He in a plasma of screening length 25

In atomic units and in the continuum, two electrons around a fixed nucleus have H = Σ (pᵢ²/2 − 2y(rᵢ)) + Σ y(rᵢⱼ), with y = e^(−0.04r)/r and one pair. Bound the lowest energy E.

Final and intermediate bounds are rounded outwards (lower ones down, upper ones up). Gaps come from the printed bounds.

1. Hulthén's potential. The s levels of Hulthén's −2δ/(e^(δr) − 1) are −(2/k − kδ/2)₊²/2, for k = 1, 2, …. The same formula with k > ℓ bounds the others, as lowering the centrifugal 1/r² to δ²/(4 sinh²(δr/2)) keeps it solvable. With δ = 0.04 that potential lies below −2y, so without repulsion E ≥ −2·1.98²/2 ≥ −3.921.
δ = 0.08 fits better: with x = 0.04r, y exceeds δ/(e^(δr) − 1) by 0.04e^(−x)(1/x − 1/sinh x) ≤ 0.04x·e^(−x)/6 < 0.04/16. That costs at most 0.005 a particle, and E ≥ −2·(1.96²/2 + 0.005) ≥ −3.852.

2. Bazley's projection. That potential's ground state is (e^(−1.96r) − e^(−2.04r))/r, at −1.9208, and everything else lies at least 1.4976 higher. In it
⟨e^(0.04r)⟩ = (1/3.88 − 2/3.96 + 1/4.04)/(1/3.92 − 2/4 + 1/4.08) ≤ 1.031,
⟨r·e^(0.04r)⟩ = (1/3.88² − 2/3.96² + 1/4.04²)/(1/3.92 − 2/4 + 1/4.08) ≤ 0.7810.
As 1/y(r₁₂) ≤ (r₁ + r₂)e^(0.04(r₁ + r₂)), Cauchy–Schwarz makes y(r₁₂) at least 1/(2·1.031·0.7810) ≥ 0.6209 times the projector on two such orbitals. With n particles in the orbital, the extra energy is at least 0.6209 (n = 2), 1.4976 (n = 1) or 2·1.4976 (n = 0). So E ≥ −3.852 + 0.6209 ≥ −3.232.

3. Trial states. In e^(−2r), ⟨y(r)⟩ = 4·2³/4.04² ≥ 1.96059. The distance u = r₁₂ has the density (4u² + 16u³ + 64u⁴/3)e^(−4u), so ⟨y(r₁₂)⟩ = 2³/(2·4.04²) + 2·2⁴/4.04³ + 4·2⁵/4.04⁴ ≤ 1.2109. Hence E ≤ 2·(2²/2 − 2·1.96059) + 1.2109 ≤ −2.631.
In e^(−1.7r), ⟨y(r)⟩ = 4·1.7³/3.44² ≥ 1.66069 and ⟨y(r₁₂)⟩ = 1.7³/(2·3.44²) + 2·1.7⁴/3.44³ + 4·1.7⁵/3.44⁴ ≤ 1.0236. Hence E ≤ 2·(1.7²/2 − 2·1.66069) + 1.0236 ≤ −2.729.

Result: −3.232 ≤ E ≤ −2.729. Relative to the trial state's total binding, 2.729, the gaps are 43.7% (δ = 0.04), 41.2% (δ = 0.08) and 18.4% (Bazley). With one particle fewer the energy is at least −(1.9208 + 0.005) ≥ −1.926, so the last one is bound by at least 0.803.

Second case. Two electrons around a fixed nucleus have H = Σ (pᵢ²/2 − 2y(rᵢ)) + Σ y(rᵢⱼ), with y = e^(−0.1r)/r and one pair.

1. Hulthén's potential. With δ = 0.1 that potential lies below −2y, so without repulsion E ≥ −2·1.95²/2 ≥ −3.803.
δ = 0.2 fits better: with x = 0.1r, y exceeds δ/(e^(δr) − 1) by 0.1e^(−x)(1/x − 1/sinh x) ≤ 0.1x·e^(−x)/6 < 0.1/16. That costs at most 0.0125 a particle, and E ≥ −2·(1.9²/2 + 0.0125) = −3.635.

2. Bazley's projection. That potential's ground state is (e^(−1.9r) − e^(−2.1r))/r, at −1.805, and everything else lies at least 1.485 higher. In it
⟨e^(0.1r)⟩ = (1/3.7 − 2/3.9 + 1/4.1)/(1/3.8 − 2/4 + 1/4.2) ≤ 1.080,
⟨r·e^(0.1r)⟩ = (1/3.7² − 2/3.9² + 1/4.1²)/(1/3.8 − 2/4 + 1/4.2) ≤ 0.8315.
As 1/y(r₁₂) ≤ (r₁ + r₂)e^(0.1(r₁ + r₂)), Cauchy–Schwarz makes y(r₁₂) at least 1/(2·1.080·0.8315) ≥ 0.5567 times the projector on two such orbitals. With n particles in the orbital, the extra energy is at least 0.5567 (n = 2), 1.485 (n = 1) or 2·1.485 (n = 0). So E ≥ −3.635 + 0.5567 ≥ −3.079.

3. Trial states. In e^(−2r), ⟨y(r)⟩ = 4·2³/4.1² ≥ 1.90362. The distance u = r₁₂ has the density (4u² + 16u³ + 64u⁴/3)e^(−4u), so ⟨y(r₁₂)⟩ = 2³/(2·4.1²) + 2·2⁴/4.1³ + 4·2⁵/4.1⁴ ≤ 1.1553. Hence E ≤ 2·(2²/2 − 2·1.90362) + 1.1553 ≤ −2.459.
In e^(−1.7r), ⟨y(r)⟩ = 4·1.7³/3.5² ≥ 1.60424 and ⟨y(r₁₂)⟩ = 1.7³/(2·3.5²) + 2·1.7⁴/3.5³ + 4·1.7⁵/3.5⁴ ≤ 0.96861. Hence E ≤ 2·(1.7²/2 − 2·1.60424) + 0.96861 ≤ −2.558.

Result: −3.079 ≤ E ≤ −2.558. Relative to the trial state's total binding, 2.558, the gaps are 48.7% (δ = 0.1), 42.1% (δ = 0.2) and 20.4% (Bazley). With one particle fewer the energy is at least −(1.805 + 0.0125) ≥ −1.818, so the last one is bound by at least 0.74.

Third case. Two electrons around a fixed nucleus have H = Σ (pᵢ²/2 − 2y(rᵢ)) + Σ y(rᵢⱼ), with y = e^(−0.2r)/r and one pair.

1. Hulthén's potential. With δ = 0.2 that potential lies below −2y, so without repulsion E ≥ −2·1.9²/2 = −3.61.
δ = 0.4 fits better: with x = 0.2r, y exceeds δ/(e^(δr) − 1) by 0.2e^(−x)(1/x − 1/sinh x) ≤ 0.2x·e^(−x)/6 < 0.2/16. That costs at most 0.025 a particle, and E ≥ −2·(1.8²/2 + 0.025) = −3.29.

2. Bazley's projection. That potential's ground state is (e^(−1.8r) − e^(−2.2r))/r, at −1.62, and everything else lies at least 1.44 higher. In it
⟨e^(0.2r)⟩ = (1/3.4 − 2/3.8 + 1/4.2)/(1/3.6 − 2/4 + 1/4.4) ≤ 1.168,
⟨r·e^(0.2r)⟩ = (1/3.4² − 2/3.8² + 1/4.2²)/(1/3.6 − 2/4 + 1/4.4) ≤ 0.9287.
As 1/y(r₁₂) ≤ (r₁ + r₂)e^(0.2(r₁ + r₂)), Cauchy–Schwarz makes y(r₁₂) at least 1/(2·1.168·0.9287) ≥ 0.4609 times the projector on two such orbitals. With n particles in the orbital, the extra energy is at least 0.4609 (n = 2), 1.44 (n = 1) or 2·1.44 (n = 0). So E ≥ −3.29 + 0.4609 ≥ −2.830.

3. Trial states. In e^(−2r), ⟨y(r)⟩ = 4·2³/4.2² ≥ 1.81405. The distance u = r₁₂ has the density (4u² + 16u³ + 64u⁴/3)e^(−4u), so ⟨y(r₁₂)⟩ = 2³/(2·4.2²) + 2·2⁴/4.2³ + 4·2⁵/4.2⁴ ≤ 1.0701. Hence E ≤ 2·(2²/2 − 2·1.81405) + 1.0701 ≤ −2.186.
In e^(−1.7r), ⟨y(r)⟩ = 4·1.7³/3.6² ≥ 1.51635 and ⟨y(r₁₂)⟩ = 1.7³/(2·3.6²) + 2·1.7⁴/3.6³ + 4·1.7⁵/3.6⁴ ≤ 0.88572. Hence E ≤ 2·(1.7²/2 − 2·1.51635) + 0.88572 ≤ −2.289.

Result: −2.830 ≤ E ≤ −2.289. Relative to the trial state's total binding, 2.289, the gaps are 57.7% (δ = 0.2), 43.7% (δ = 0.4) and 23.6% (Bazley). With one particle fewer the energy is at least −(1.62 + 0.025) = −1.645, so the last one is bound by at least 0.644.